The Neumann gap of a polyomino of 24 squares

· · · · A · · · ·
· · · · B C · · ·
· · · · · D E F ·
· · · · G H I J ·
· · · · K · · L ·
· · · M N O P Q R
S T U V · · · W ·
· X · · · · · · ·

With ∂ψ/∂n = 0 on the boundary of these 24 unit squares, the continuum −∇² has λ₁ = 0. Bound λ₂. Does the Payne–Weinberger bound for convex regions survive?

Bounds are rounded outwards (lower ones down, upper ones up). Widths and ratios come from the printed bounds.

Let m be the mean of ψ on a square. Over adjacent pairs, Σ(m − m′)² ≤ ∫|∇ψ|², and the variance within the squares is at most ∫|∇ψ|²/π². Adding the variances between and within them gives 1/λ₂ ≤ 1/a + 1/π², where a is the gap of the squares' graph Laplacian.

Dropping EF, EI and IJ leaves a tree. Join every pair of squares by its path. By Cauchy–Schwarz, 24/a is at most the largest total length of the paths through one link.

link | smaller side | sizes | each side's summed distances to it | total length
KN | ABCDEGHIK | 9, 15 | 28, 49 | 9×15 + 15×28 + 9×49 = 996
GK | ABCDEGHI | 8, 16 | 20, 64 | 8×16 + 16×20 + 8×64 = 960
NO | FJLOPQRW | 8, 16 | 21, 57 | 8×16 + 16×21 + 8×57 = 920
GH | ABCDEHI | 7, 17 | 13, 80 | 7×17 + 17×13 + 7×80 = 900
OP | FJLPQRW | 7, 17 | 14, 73 | 7×17 + 17×14 + 7×73 = 868
PQ | FJLQRW | 6, 18 | 8, 90 | 6×18 + 18×8 + 6×90 = 792
MN | MSTUVX | 6, 18 | 14, 66 | 6×18 + 18×14 + 6×66 = 756
DH | ABCDE | 5, 19 | 7, 98 | 5×19 + 19×7 + 5×98 = 718
MV | STUVX | 5, 19 | 9, 84 | 5×19 + 19×9 + 5×84 = 686
UV | STUX | 4, 20 | 5, 103 | 4×20 + 20×5 + 4×103 = 592
CD | ABC | 3, 21 | 3, 118 | 3×21 + 21×3 + 3×118 = 480
TU | STX | 3, 21 | 2, 123 | 3×21 + 21×2 + 3×123 = 474
LQ | FJL | 3, 21 | 3, 110 | 3×21 + 21×3 + 3×110 = 456
BC | AB | 2, 22 | 1, 139 | 2×22 + 22×1 + 2×139 = 344
JL | FJ | 2, 22 | 1, 131 | 2×22 + 22×1 + 2×131 = 328
AB | A | 1, 23 | 0, 161 | 23 + 161 = 184
FJ | F | 1, 23 | 0, 153 | 23 + 153 = 176
ST | S | 1, 23 | 0, 145 | 23 + 145 = 168
TX | X | 1, 23 | 0, 145 | 23 + 145 = 168
DE | E | 1, 23 | 0, 123 | 23 + 123 = 146
QR | R | 1, 23 | 0, 115 | 23 + 115 = 138
QW | W | 1, 23 | 0, 115 | 23 + 115 = 138
HI | I | 1, 23 | 0, 109 | 23 + 109 = 132

So a ≥ 2/83 and λ₂ ≥ 0.0240. The full Laplacian has the diagonal (1, 2, 2, 3, 3, 2, 2, 3, 3, 3, 2, 2, 2, 3, 2, 2, 4, 1, 1, 3, 2, 2, 1, 1). With 0.0526 taken off it, the pivots are 0.947, 0.892, 0.826, 1.74, 2.37, 1.53, 1.95, 1.68, 1.39, 0.864, 0.924, 0.493, 1.95, 0.700, 0.519, 0.021, −835, 0.949, 0.947, 1.89, 1.42, 0.748, 0.794, 0.00021. Only Q's is negative, so a > 0.0526 and λ₂ ≥ 0.0523. From above, try a bilinear ψ with these corner values:

  ·   ·   ·   · −11 −11   ·   ·   ·   ·
  ·   ·   ·   · −10 −10  −9   ·   ·   ·
  ·   ·   ·   · −10  −9  −8  −8  −8   ·
  ·   ·   ·   ·  −3  −6  −7  −8  −8   ·
  ·   ·   ·   ·  −2  −3  −6  −7  −7   ·
  ·   ·   ·   8   4   1  −2  −5  −6  −6
 22  21  18  12   8   2  −2  −5  −6  −6
 22  21  19  14  12   ·   ·  −5  −5   ·
  ·  21  21   ·   ·   ·   ·   ·   ·   ·

Summed from A to X, ∫|∇ψ|² = (6 + 4 + 12 + 28 + 4 + 0 + 52 + 52 + 12 + 6 + 178 + 16 + 192 + 168 + 76 + 54 + 6 + 0 + 6 + 40 + 196 + 112 + 4 + 16)/6 = 620/3, ∫ψ² = (3972 + 3424 + 2922 + 2038 + 2164 + 2304 + 466 + 1114 + 1770 + 2028 + 88 + 1414 + 2400 + 588 + 40 + 468 + 1092 + 1296 + 16644 + 14062 + 9028 + 4816 + 994 + 15136)/36 = 22567/9 and ∫ψ = −2. Without its mean, ψ gives λ₂ ≤ 0.0825. On triangles of diameter h, Crouzeix–Raviart elements with Liu's correction, and conforming linear ones, give these lower and upper bounds:

h | edges | lower | upper | width/upper | time
1 | 166 | 0.0613 | 0.0821 | 25% | 10 ms
1/2 | 620 | 0.0662 | 0.0745 | 11% | 30 ms
1/4 | 2392 | 0.0684 | 0.0717 | 4.6% | 60 ms
1/8 | 9392 | 0.0693 | 0.0707 | 2.0% | 0.4 s (also bounding λ₃ to λ₆)

The farthest corners are 8 apart across and 5 in height. For a convex region, Payne and Weinberger would give λ₂ ≥ π²/89 ≥ 0.1108. Here that is false: it is 1.57 times the upper bound 0.0707, and the bilinear trial state already refutes it.